Intermediate Hamiltonians for a Coulomb centre inside an attractive shell

In the continuum in three dimensions, H = −½∇² + V(r) in atomic units, with V(r) = −1/r − 0.3e^(−(r − 6)²). Bound the lowest level E with ℓ = 0 and with ℓ = 1, by splitting off a solvable Coulomb Hamiltonian H₀ and projecting the rest on N functions. Errors, in brackets, are relative to the binding energy.

Bounds are rounded outwards (lower ones down, upper ones up), and the Sturmians' κ and Z in the safe direction. Errors come from the printed numbers.

Write H = H₀ + W with W > 0. By Cauchy–Schwarz, W ≥ Σ|i⟩(B⁻¹)ᵢⱼ⟨j| for any N functions, where Bᵢⱼ = ⟨i|1/W|j⟩. Bazley takes H₀'s lowest eigenstates, so the levels are bounded below by those of an N×N matrix, but capped at the first level of H₀ that is left out. Ritz's upper bound uses ⟨i|W|j⟩ in place of B⁻¹. Integrals and eigenvalues are enclosed in interval arithmetic, and errors are measured from the middle of a validated node count's interval. The tables give that matrix's lowest eigenvalue, the cap, and the resulting bounds.

For ℓ = 0, −0.5013008 < E < −0.5013007, and the next level is between −0.2412 and −0.2411. The base potential −2.9/r leaves W = 1.9/r − 0.3e^(−(r − 6)²). H₀'s levels begin −4.205, −1.05125 and −841/1800, and its first two reduced radial functions are r e^(−29r/10) and (1 − 29r/20)r e^(−29r/20). In the first, ⟨1/W⟩ ≈ 0.2722323, whose inverse 3.67333 replaces ⟨W⟩ ≈ 5.51000. For N = 2, with normalized functions, B ≈ [[0.2722323, −0.1014034], [−0.1014034, 1.119972]] and B⁻¹ ≈ [[3.80154, 0.344195], [0.344195, 0.924043]].
N | matrix's lowest | cap | lower | Ritz | lower, next level
1 | −0.5317 | −1.05125 | −1.052 (110%) | 1.31 (361%) | −1.052 (336%)
2 | −0.6362 | −841/1800 | −0.637 (27%) | −0.439 (12%) | −0.468 (94%)
3 | −0.6361 | −841/3200 | −0.637 (27%) | −0.439 (12%) | −0.360 (49%)
4 | −0.6355 | −0.1682 | −0.636 (27%) | −0.440 (12%) | −0.353 (46%)
6 | −0.6347 | −841/9800 | −0.635 (27%) | −0.441 (12%) | −0.340 (41%)
The cap sets the lower bound on E at N = 1.

The deeper base −7.2/r, tuned for N = 6, has the levels −25.92, −6.48 and −2.88. In its lowest state, ⟨1/W⟩ ≈ 0.0336022, whose inverse 29.7600 replaces ⟨W⟩ ≈ 44.6400. For N = 2, with normalized functions, B ≈ [[0.03360215, −0.01251572], [−0.01251572, 0.1344086]] and B⁻¹ ≈ [[30.8293, 2.87073], [2.87073, 7.70731]].
N | matrix's lowest | cap | lower | Ritz | lower, next level
1 | 3.840 | −6.48 | −6.48 (1190%) | 18.8 (3850%) | −6.48 (2590%)
2 | −0.3420 | −2.88 | −2.88 (475%) | 0.006 (101%) | −2.88 (1090%)
3 | −0.5496 | −1.62 | −1.62 (223%) | −0.449 (10%) | −1.62 (572%)
4 | −0.5557 | −1.0368 | −1.037 (107%) | −0.472 (5.8%) | −1.037 (330%)
6 | −0.5559 | −648/1225 | −0.556 (11%) | −0.473 (5.6%) | −0.529 (119%)
The cap sets the lower bound on E at N = 1, 2, 3 and 4.

Bound Coulomb states are not complete, but the Sturmians Sₙ, which are r e^(−κr) times Laguerre polynomials orthonormal in the weight 1/r, are. With a base −Z/r, they make H₀ + ½κ² diagonal, with entries κ(n + 1) − Z for n = 0, 1, …. Projecting W on Sₙ/r then proves E ≥ −½κ² if that diagonal plus B⁻¹ is positive, and no omitted entry is negative. Any Z ≥ 2.9 keeps W positive, and Z is taken about as large as the omitted entries allow. The Ritz column uses its own κ, at which −½κ² is its result. For N = 1, κ = 1.45 and Z = 2.9 give the entries −1.45 and 0, and B⁻¹ ≈ 1.89995 lifts the first to 0.45. For N = 2, κ = 1.0028 and Z = 3 give the entries −1.9972, −0.9944 and 0.0084. Then B ≈ [[0.50065509, −0.0043101428], [−0.0043101428, 0.52882693]], and the sum [[0.00032323, 0.016281], [0.016281, 0.89671]] has determinant 0.000025.
N | κ | Z | lower | Sturmian Ritz | time
1 | 1.45 | 2.9 | −1.052 (110%) | −0.50089 (0.082%) | 70 ms
2 | 1.0028 | 3 | −0.5029 (0.32%) | −0.50092 (0.076%) | 0.2 s
3 | 1.00154 | 4 | −0.50155 (0.050%) | −0.50104 (0.052%) | 0.3 s
4 | 1.00142 | 5 | −0.50143 (0.026%) | −0.50119 (0.022%) | 0.5 s
6 | 1.001335 | 7 | −0.501336 (0.0070%) | −0.501250 (0.010%) | 1.3 s
From below, two Sturmians beat the best result with six bound states.

For ℓ = 1, −0.22499 < E < −0.22498, and the next level is between −0.05878 and −0.05877. With the base −2.9/r, H₀'s levels begin −1.05125, −841/1800 and −841/3200, and its first two reduced radial functions are r²e^(−29r/20) and (1 − 29r/60)r²e^(−29r/30). In the first, ⟨1/W⟩ ≈ 0.920874, whose inverse 1.08592 replaces ⟨W⟩ ≈ 1.37699. For N = 2, with normalized functions, B ≈ [[0.9208742, −0.5554606], [−0.5554606, 6.858643]] and B⁻¹ ≈ [[1.14170, 0.0924626], [0.0924626, 0.153290]].
N | matrix's lowest | cap | lower | Ritz | lower, next level
1 | 0.0347 | −841/1800 | −0.468 (108%) | 0.326 (245%) | −0.468 (696%)
2 | −0.3341 | −841/3200 | −0.335 (49%) | −0.167 (26%) | −0.263 (347%)
3 | −0.3228 | −0.1682 | −0.323 (44%) | −0.203 (9.8%) | −0.169 (188%)
4 | −0.3121 | −841/7200 | −0.313 (39%) | −0.210 (6.7%) | −0.1169 (99%)
6 | −0.3016 | −841/12800 | −0.302 (34%) | −0.214 (4.9%) | −0.0658 (12%)
The cap sets the lower bound on E at N = 1.

The deeper base −5.3/r, tuned for N = 6, has the levels −3.51125, −2809/1800 and −0.8778125. In its lowest state, ⟨1/W⟩ ≈ 0.2193947, whose inverse 4.55800 replaces ⟨W⟩ ≈ 5.69750. For N = 2, with normalized functions, B ≈ [[0.2193947, −0.07766126], [−0.07766126, 0.5514077]] and B⁻¹ ≈ [[4.79716, 0.675640], [0.675640, 1.90870]].
N | matrix's lowest | cap | lower | Ritz | lower, next level
1 | 1.047 | −2809/1800 | −1.57 (598%) | 2.19 (1070%) | −1.57 (2570%)
2 | −0.0054 | −0.8778125 | −0.878 (290%) | 0.052 (123%) | −0.878 (1390%)
3 | −0.1925 | −0.5618 | −0.562 (150%) | −0.147 (35%) | −0.562 (856%)
4 | −0.23005 | −2809/7200 | −0.391 (74%) | −0.2168 (3.6%) | −0.391 (565%)
6 | −0.23129 | −0.219453 | −0.2313 (2.8%) | −0.2205 (2.0%) | −0.220 (274%)
The cap sets the lower bound on E at N = 1, 2, 3 and 4.

With Sturmians, the entries are κ(n + 2) − Z. For N = 1, κ = 0.967 and Z = 2.9 give the entries −0.966 and 0.001, and B⁻¹ ≈ 1.79949 lifts the first to 0.83. For N = 2, κ = 0.757 and Z = 3.01 give the entries −1.496, −0.739 and 0.018. Then B ≈ [[0.5747530, −0.1890957], [−0.1890957, 0.9707044]], and the sum [[0.363024, 0.362143], [0.362143, 0.361726]] has determinant 0.00017.
N | κ | Z | lower | Sturmian Ritz | time
1 | 0.967 | 2.9 | −0.468 (108%) | −0.176 (22%) | 80 ms
2 | 0.757 | 3.01 | −0.287 (28%) | −0.204 (9.3%) | 0.2 s
3 | 0.709 | 3.54 | −0.252 (12%) | −0.205 (8.9%) | 0.5 s
4 | 0.694 | 4.1 | −0.241 (7.1%) | −0.214 (4.9%) | 0.6 s
6 | 0.6799 | 5.4 | −0.2312 (2.8%) | −0.2178 (3.2%) | 1.1 s
From below, six Sturmians beat the best result with six bound states.